Using the spin of an open shell in a 2-RDM bound: 5 electrons in 5 orbitals of the radical [NH]=[Al]

The radical AlHN (SMILES [NH]=[Al]). It lies in the xy plane. We keep 5 electrons in 5 localized ROHF/6-31G* orbitals of the doublet, and freeze the other 16. Filled in the mean field: 1 = pz(N), 2 = s(Al). Half filled: 3 = p(N). Empty: 4 = p(Al), 5 = pz(Al).

H = Σ h_pq E_pq + ½ Σ (pq|rs)(E_pq E_rs − δ_qr E_ps), where E_pq = a_p†a_q + b_p†b_q, and a and b annihilate up and down electrons. Our bounds are for this finite model, defined by these rounded integrals, with h_pq = h_qp, (pq|rs) = (qp|rs) = (rs|pq) and all others zero. All energies are in millihartree.
h11 = −1969, h22 = −1396, h33 = −1988, h44 = −1211, h55 = −1245, h15 = 187, h23 = 178, h24 = −8, h34 = 92
(11|11) = 576, (11|22) = 235, (11|33) = 532, (11|44) = 257, (11|55) = 297, (22|22) = 353, (22|33) = 238, (22|44) = 307, (22|55) = 302, (33|33) = 609, (33|44) = 264, (33|55) = 283, (44|44) = 310, (44|55) = 275, (55|55) = 308
(12|12) = 6, (13|13) = 29, (14|14) = 3, (15|15) = 53, (23|23) = 23, (24|24) = 64, (25|25) = 59, (34|34) = 23, (35|35) = 7, (45|45) = 16
(11|15) = −112, (11|23) = −64, (11|24) = 7, (11|34) = −56, (22|15) = 20, (22|23) = 20, (22|24) = −6, (22|34) = 12, (33|15) = −105, (33|23) = −76, (33|24) = 9, (33|34) = −74, (44|15) = 6, (44|23) = 4, (44|24) = 2, (44|34) = 9, (55|23) = −1, (55|24) = 1, (55|34) = −2
(12|13) = −6, (12|25) = 15, (12|35) = 3, (12|45) = −1, (13|14) = −4, (13|25) = 1, (13|35) = −10, (13|45) = 5, (14|25) = −1, (14|35) = 3, (14|45) = 4, (15|23) = 22, (15|24) = −4, (15|34) = 26, (23|24) = 7, (23|34) = 15, (24|34) = 5, (25|35) = 8, (25|45) = 1, (35|45) = 1

How cheaply can we narrow the window on the energy E of the lowest doublet, and how much comes from its spin alone? The variational 2-RDM (two-electron reduced density matrix) lower bound, or bootstrap, is a semidefinite program. Its unknowns are the one- and two-body moments (expectation values), and it minimizes ⟨H⟩ under conditions that the true state meets. The moments that it finds, the minimizer, need not be those of any state. They can be taken real, and averaged over spin rotations and the changes of orbitals' signs that leave H unchanged. For an open shell, averaging over rotations makes the program smaller but the bound weaker. We start with the sum rules ⟨N⟩ = 5, ⟨E_pq N⟩ = 5⟨E_pq⟩ and ⟨S²⟩ = ¾, and with ⟨O†O⟩ ≥ 0 for every O that removes two electrons (the P condition), adds two (Q) or moves one (G). Our plan from the start is to take the state with Sz = S in place of the average over rotations. In the first step we compare that with some cheap conditions, and then we set a target for the gap. At each later step we try further conditions, going on to larger ones, up to a limit, if none gains much. We shortlist them by their results, and from that list keep the cheapest that meets the target, or else the cheapest that gains at least three quarters as much as the best.

For orbital 1, say, α1 = a1†a1, β1 = b1†b1, α1′ = 1 − α1, n1 = E11, m1 = 2 − n1, q1 = n1 − 1, S1 is its spin, and z1, s1 and d1 project on zero, single and double occupation. A configuration lists the number of electrons in each orbital. The upper bound comes from a truncated configuration-interaction (CI) trial state, here CI in the configurations 22100, 21200, 11201, 21110, 20120, 20102, 12101, 02102, 22010, 12011, 01202 and 11111, at −5400.83. Its main configurations, with their weights rounded down, are 22100 87.6%, 21200 3.1%, 11201 2.8%, 21110 2.6%, 20120 1.4%, 20102 0.86%. We build several such states with the help of full CI, which is affordable here, and pick one with a small error. Full CI also guides the search, by showing how much is left to gain. Numbers are computed in floating point unless they are called proved. Proved bounds are rounded outwards. Unproved energies and gains can be off by 1 in their last digit, as we round them so that they add up. Working uses the printed numbers, an expectation value given without working uses the unrounded moments, and a 0 may be a small number rounded.

Step 1. P, Q and G give −5417.54, which leaves a gap of 16.71. We show a few of the moments, rounded, in units of 10⁻³. We mostly pick ones that differ a lot from the trial state's, or that a test below depends on.
moment | meaning | trial state | minimizer
d5 | pz(Al) doubly occupied | 13 | 37
m1 | holes in pz(N) | 44 | 285
q3 | excess electrons in p(N) | 58 | 248
S1·S3 | spin correlation of pz(N) and p(N) | 1 | 8
S1·S4 | spin correlation of pz(N) and p(Al) | 0 | 11
S1·S5 | spin correlation of pz(N) and pz(Al) | −23 | −37
E51 | an electron from pz(N) to pz(Al) | 110 | 126
Against the trial state, the minimizer changes the terms of H that move no electrons by +21.8. Among the others, it saves most on moving an electron from pz(N) to pz(Al) (−8.8), then a pair from s(Al) to p(Al) (−7.1), then a pair from s(Al) to pz(Al) (−6.1).

In this step we search separately for inequalities that involve the total spin, and reserve up to two numbered tests for them, even if other kinds of test promise more. To find the other numbered tests, we scan thousands of simple inequalities and equations at the minimizer, and pick a few that it breaks, favouring short ones with a large estimated gain.

(1) Let T = S1 + S5, the spin of pz(N) and pz(Al), and R = S − T. They must couple to spin ½, so T·S = ½(S² + T² − R²) is 0 if T² = 0, and otherwise has these ranges: T² = ¾, −¼ to ¾; T² = 2, −½ to 1. So T² − T·S ≥ 0.
⟨T·R⟩ = ⟨S1·S2 + S1·S3 + S1·S4 + S2·S5 + S3·S5 + S4·S5⟩ = −3 + 8 + 11 + 10 + (−5) + 1 = 22
With T·S = T² + T·R, ⟨T² − T·S⟩ = ⟨−T·R⟩ = −22, which is impossible. The trial state gives 3.7. Mixing in 22/25.7 ≈ 86% of the trial state would repair it, so alone it can close at most that much of the gap.

(2) An odd number of electrons in pz(N) leaves a net spin. With Y = m1 − 1 and T = S1 + 2 S5, Y + 2Tz is odd, so its square is at least 1, and averaging over rotations gives 3Y² + 4T² ≥ 3.
⟨Y²⟩ = ⟨1 − m1 + 2 z1⟩ = 1000 − 285 + 2(13) = 741
⟨T²⟩ = ⟨¾ s1 + 3 s5 + 4 S1·S5⟩ = ¾(259) + 3(27) + 4(−37) ≈ 127
⟨3Y² + 4T² − 3⟩ = 3(741) + 4(127) − 3000 = −269, which is impossible. The trial state gives 54.

(3) W = S1·S5 − 2 S2·S5 vanishes unless pz(Al) has an unpaired electron. If only orbital 1 has one too, W ≥ −¾, and if only 2 has, W ≥ −½. If both have, W is −¼ in the quartet and ¼ ± ½√7 in the doublets. So, rounding down, W ≥ −(9/8) s5.
⟨(9/8) s5 + S1·S5 − 2 S2·S5⟩ = (9/8)(27) + (−37) − 2(10) ≈ −26.6, which is impossible. The trial state gives 5.7. So alone it can close at most 26.6/32.3 ≈ 82% of the gap.

Erdahl's T1 condition is ⟨O†O + OO†⟩ ≥ 0 for any sum O of products of three annihilators. The three-body terms cancel. T2 is like T1, but for products of a creator followed by two annihilators. Braces limit O to some orbitals. Three sets in braces give the orbitals for each of O's three factors. Doublet or quartet limits O to that spin. We can ask that a few orbitals have a positive reduced density matrix, with only the electron numbers and spins that the other orbitals can complete. Its higher moments are new unknowns, shared with any other condition on those orbitals.
A condition's cost is its number of Lagrange multipliers: one for an equation or inequality, and r(r + 1)/2 for each spin block with r rows, which makes 1000 for P, Q and G. Its least eigenvalue is that of its matrix at the current minimizer, in the moments' units, with a row for each distinct product of operators. Its gain is the rise in the bound when we add it and solve again. A density matrix has a row for each allowed state. Higher moments are chosen to make the least eigenvalue as large as possible, even where kept conditions share them.
Instead of averaging over rotations, we can take the member |ψ⟩ of the multiplet with Sz = S. Its up and down moments are then separate unknowns, the sum rules say that N↑ − 3, N↓ − 2 and S₊ = Σ a_p†b_p annihilate it, and each block has one change in Sz instead of one spin.
To search for good orbitals for a type of condition, we estimate the gains of many choices, solve with up to three of the most promising, and list the best. Other candidates may just take the orbitals of a numbered test. In all we solve with 13 conditions, and list 11.
condition | cost | least eigenvalue | gain
(1) alone | 1 | – | 0.45
(3) alone | 1 | – | 0.76
(1) for every choice of orbitals | 10 | – | 0.46
density matrix of {1,5} | 15 | −2.9 | 0.69
(2) for every choice of orbitals | 20 | – | 0.51
quartet T1 | 55 | −7.8 | 1.25
(3) for every choice of orbitals | 60 | – | 0.89
quartet T2 on {1,3,4,5} | 300 | −17 | 2.46
quartet T2 on {2,4,5}†{1,3,4,5}{2,3,4,5} | 465 | −19 | 4.84
T2 on {4,5}†{1,4,5}{3,4,5} | 484 | −22 | 2.35
P, Q and G for Sz = S | 2795 | – | 8.26
Taking Sz = S gains most in this table, but we put a low cap on the others' cost. Adding all of T1 instead would gain 8.58 at a cost of 875. As planned, we take Sz = S from now on, and the gap falls to 8.45. We set a target of 3.

Step 2. The unit is now 10⁻⁴.
moment | meaning | trial state | minimizer
m1 | holes in pz(N) | 445 | 2279
q3 | excess electrons in p(N) | 576 | 1946
α1 − β1 | spin density of pz(N) | −43 | 1527
α3 − β3 | spin density of p(N) | 8985 | 7419
E51 | an electron from pz(N) to pz(Al) | 1095 | 1091

(4) In a doublet, the spins of p(Al) and pz(Al) are correlated equally along every axis, since 3 S4z S5z − S4·S5 has spin 2, which can't couple ½ to ½.
⟨3 S4z S5z − S4·S5⟩ = ⟨½ α4α5 − ½ β4α5 − ½ α4β5 + a4†b5†b4a5 + ½ β4β5⟩ = ½(143) − ½(74) − ½(88) + (−25) + ½(17) = −26, which is impossible.

(5) This tests the amplitude for moving an electron from pz(N) to pz(Al) with the T2 operators u = a2†b2b3, v = a5†b1b3 and w = a5†b3b5, writing (u,v) for ⟨u†v + vu†⟩.
(u,u) = ⟨α2′β2β3 + α2β2′β3′⟩ = ⟨β2′ − α2′β2′ + α2′β3 − β2′β3⟩ = 1096 − 362 + 165 − 864 = 35
(v,v) = ⟨β1β3α5′ + β1′β3′α5⟩ = ⟨β3 − β1′β3 + β1′α5 − β3α5⟩ = 2264 − 1698 + 319 − 420 = 465
(w,w) = ⟨β3α5′β5 + β3′α5β5′⟩ = ⟨α5 − β3α5 + β3β5 − α5β5⟩ = 544 − 420 + 245 − 268 = 101
(u,v) = ⟨−a5†b2†b1a2⟩ = 217
(u,w) = ⟨a2†b5†b2a5⟩ = −53
(v,w) = ⟨−b5†b1β3 + b5†b1α5⟩ = −181 + (−85) = −266
For O = 3u − 2v − 2w, (O,O) = 9(35) + 4(465) + 4(101) − 12(217) − 12(−53) + 8(−266) = −1517, which is impossible. The trial state gives 1195.

T2′ extends T2 by letting each of its two squares add its own single annihilators, on any of the same orbitals, to O. Spin-resolved P, Q and G count only the part of O|ψ⟩ whose spin equals its Sz = M ≥ 0. With O′ = [S₊, O] and O″ = [S₊, O′], its squared norm is ⟨O†O⟩ − ⟨O′†O′⟩/(2M + 2) + ⟨O″†O″⟩/(2(2M + 2)(2M + 3)). The quadrupole sum rules say that all two-body operators of spin 2 have zero expectation in a doublet.
We solve with 16 conditions, and list 11.
condition | cost | least eigenvalue | gain
(5) with any coefficients | 6 | −92 | 0.16
quadrupole sum rules | 55 | – | 0.70
(5) for every choice of orbitals | 120 | – | 0.15
T1 on {4}{1,5}{2,3} | 176 | −98 | 1.25
density matrix of {1,3,5} | 205 | – | 2.02
spin-resolved P | 380 | −31 | 0.07
spin-resolved Q | 380 | −77 | 0.29
T2′ on {2,5}†{3}{1,2} | 440 | −56 | 0.05
T2 on {2,5}†{1,5}{1,2,5} | 548 | −87 | 0.22
T1 on {1,2,4,5} | 620 | −124 | 2.06
spin-resolved G | 1600 | −50 | 0.57
We keep the density matrix of {1,3,5}, and the gap falls to 6.43.

Step 3.
moment | meaning | trial state | minimizer
d5 | pz(Al) doubly occupied | 133 | 210
m1 | holes in pz(N) | 445 | 1827
α1 − β1 | spin density of pz(N) | −43 | 1177
α3 − β3 | spin density of p(N) | 8985 | 7641
E43 | an electron from p(N) to p(Al) | 817 | 1095

(6) This tests the amplitude for moving an electron from pz(N) to pz(Al) with the T2 operators u = a5†b1b5, v = a2†b2b5 and w = a3†b3b5.
(u,u) = ⟨β1α5′β5 + β1′α5β5′⟩ = ⟨β5 + β1′α5 − β1′β5 − α5β5⟩ = 342 + 236 − 340 − 210 = 28
(v,v) = ⟨α2′β2β5 + α2β2′β5′⟩ = ⟨β2′ − α2′β2′ + α2′β5 − β2′β5⟩ = 1187 − 332 + 175 − 271 = 759
(w,w) = ⟨α3′β3β5 + α3β3′β5′⟩ = ⟨α3 − α3β3 − α3β5 + β3β5⟩ = 9657 − 1722 − 288 + 200 = 7847
(u,v) = ⟨−a5†b2†b1a2⟩ = 252
(u,w) = ⟨−a5†b3†b1a3⟩ = −395
(v,w) = ⟨−a2†b3†b2a3⟩ = −117
For O = 18u − 5v + w, (O,O) = 324(28) + 25(759) + 7847 − 180(252) + 36(−395) − 10(−117) = −22516, which is impossible. The trial state gives 12852.

We solve with 16 conditions, and list 12.
condition | cost | least eigenvalue | gain
(6) with any coefficients | 6 | −65 | 0.20
density matrix of {1,2} | 26 | – | 0.00
quadrupole sum rules | 55 | – | 0.70
T1 on {2,4,5} | 92 | −49 | 0.14
(6) for every choice of orbitals | 120 | – | 0.18
T2′ on {1,2} | 216 | 61 | 0.00
T2′ on {4,5}†{1}{4,5} | 362 | −25 | 0.01
spin-resolved Q | 380 | −46 | 0.16
spin-resolved P | 380 | −22 | 0.02
T1 on {1,5}{2,4}{2,3,4} | 548 | −113 | 1.92
T1 on {1,2,4,5} | 620 | −111 | 1.52
spin-resolved G | 1600 | −51 | 0.48
We keep T1 on {1,5}{2,4}{2,3,4}, and the gap falls to 4.51.

Step 4.
moment | meaning | trial state | minimizer
m1 | holes in pz(N) | 445 | 1345
m1n5 | holes in pz(N) times electrons in pz(Al) | 538 | 932
α1 − β1 | spin density of pz(N) | −43 | 765
α3 − β3 | spin density of p(N) | 8985 | 8079
E43 | an electron from p(N) to p(Al) | 817 | 997
Against the trial state, the minimizer changes the terms of H that move no electrons by +9.8. Among the others, it saves most on moving an electron from p(N) to p(Al) (−2.9), then two electrons from pz(N) and p(N) to p(Al) and pz(Al) (−2.5), then an electron from pz(N) to pz(Al) (−1.9).

(7) This tests the amplitude for moving a pair from p(Al) to pz(Al) with the T2 operators u = a4†b1b5 and v = a5†b1b4.
(u,u) = ⟨β1α4′β5 + β1′α4β5′⟩ = ⟨β5 + β1′α4 − β1′β5 − α4β5⟩ = 335 + 43 − 333 − 58 = −13, which is already impossible
(v,v) = ⟨β1β4α5′ + β1′β4′α5⟩ = ⟨β4 − β1′β4 + β1′α5 − β4α5⟩ = 272 − 65 + 232 − 33 = 406
(u,v) = ⟨−a5†b5†b4a4⟩ = −156
For O = 3u + v, (O,O) = 9(−13) + 406 + 6(−156) = −647, which is impossible. The trial state gives 376. So alone it can close at most 647/1023 ≈ 63% of the gap.

We solve with 25 conditions, and list 12. From a long list like this one we also drop some at random, but never the best of all.
condition | cost | least eigenvalue | gain
(7) alone | 1 | – | 0.12
quadrupole sum rules | 55 | – | 0.29
T2 on {4,5}†{1}{4,5} | 176 | −65 | 0.12
density matrix of {1,2,5} | 205 | – | 0.63
T2′ on {1,2} | 216 | 51 | 0.00
spin-resolved Q | 380 | −4.0 | 0.04
spin-resolved P | 380 | −1.6 | 0.01
T1 on {1,2,4,5} | 620 | −62 | 0.55
density matrices of {1,2,5}, {1,3,4}, {1,4,5} and {2,3,4} | 820 | – | 1.38
spin-resolved G | 1600 | −21 | 0.19
all of T1 | 2660 | −91 | 1.60
T2′ on {3,4,5}†{4,5}{1,3,4} | 3432 | −95 | 0.24
We keep all of T1, and the gap falls to 2.91.

That meets the target. All three spin-resolved conditions and the quadrupole sum rules, in place of our additions, would leave 6.75. Leaving out each addition in turn would lose 1.11, 0.00 and 1.60. So T1 on {1,5}{2,4}{2,3,4}, the costliest that the target can spare, could now be dropped, which would save 548 and leave a gap of 2.91. For comparison, P, Q and G for Sz = S would leave 4.02 with all of T1 at a cost of 2660, or 1.78 with all of T2′ at a cost of 36960.

For the conditions that we kept, the Lagrange multipliers write H as a constant plus terms with nonnegative expectation values (a sum-of-squares certificate, too long to print). Rounding them and the trial state, checking in exact arithmetic and rounding the result outwards proves −5403.75 ≤ E ≤ −5400.83.
Evaluating the certificate in the trial state shows where the remaining gap is, rounded so as to add up: 0.22 in P, 0.39 in Q, 1.14 in G, 0.25 in the density matrix of {1,3,5}, 0.05 in T1 on {1,5}{2,4}{2,3,4} and 0.86 in all of T1. Full CI gives −5402.15, so 1.32 of the gap is the trial state's own error.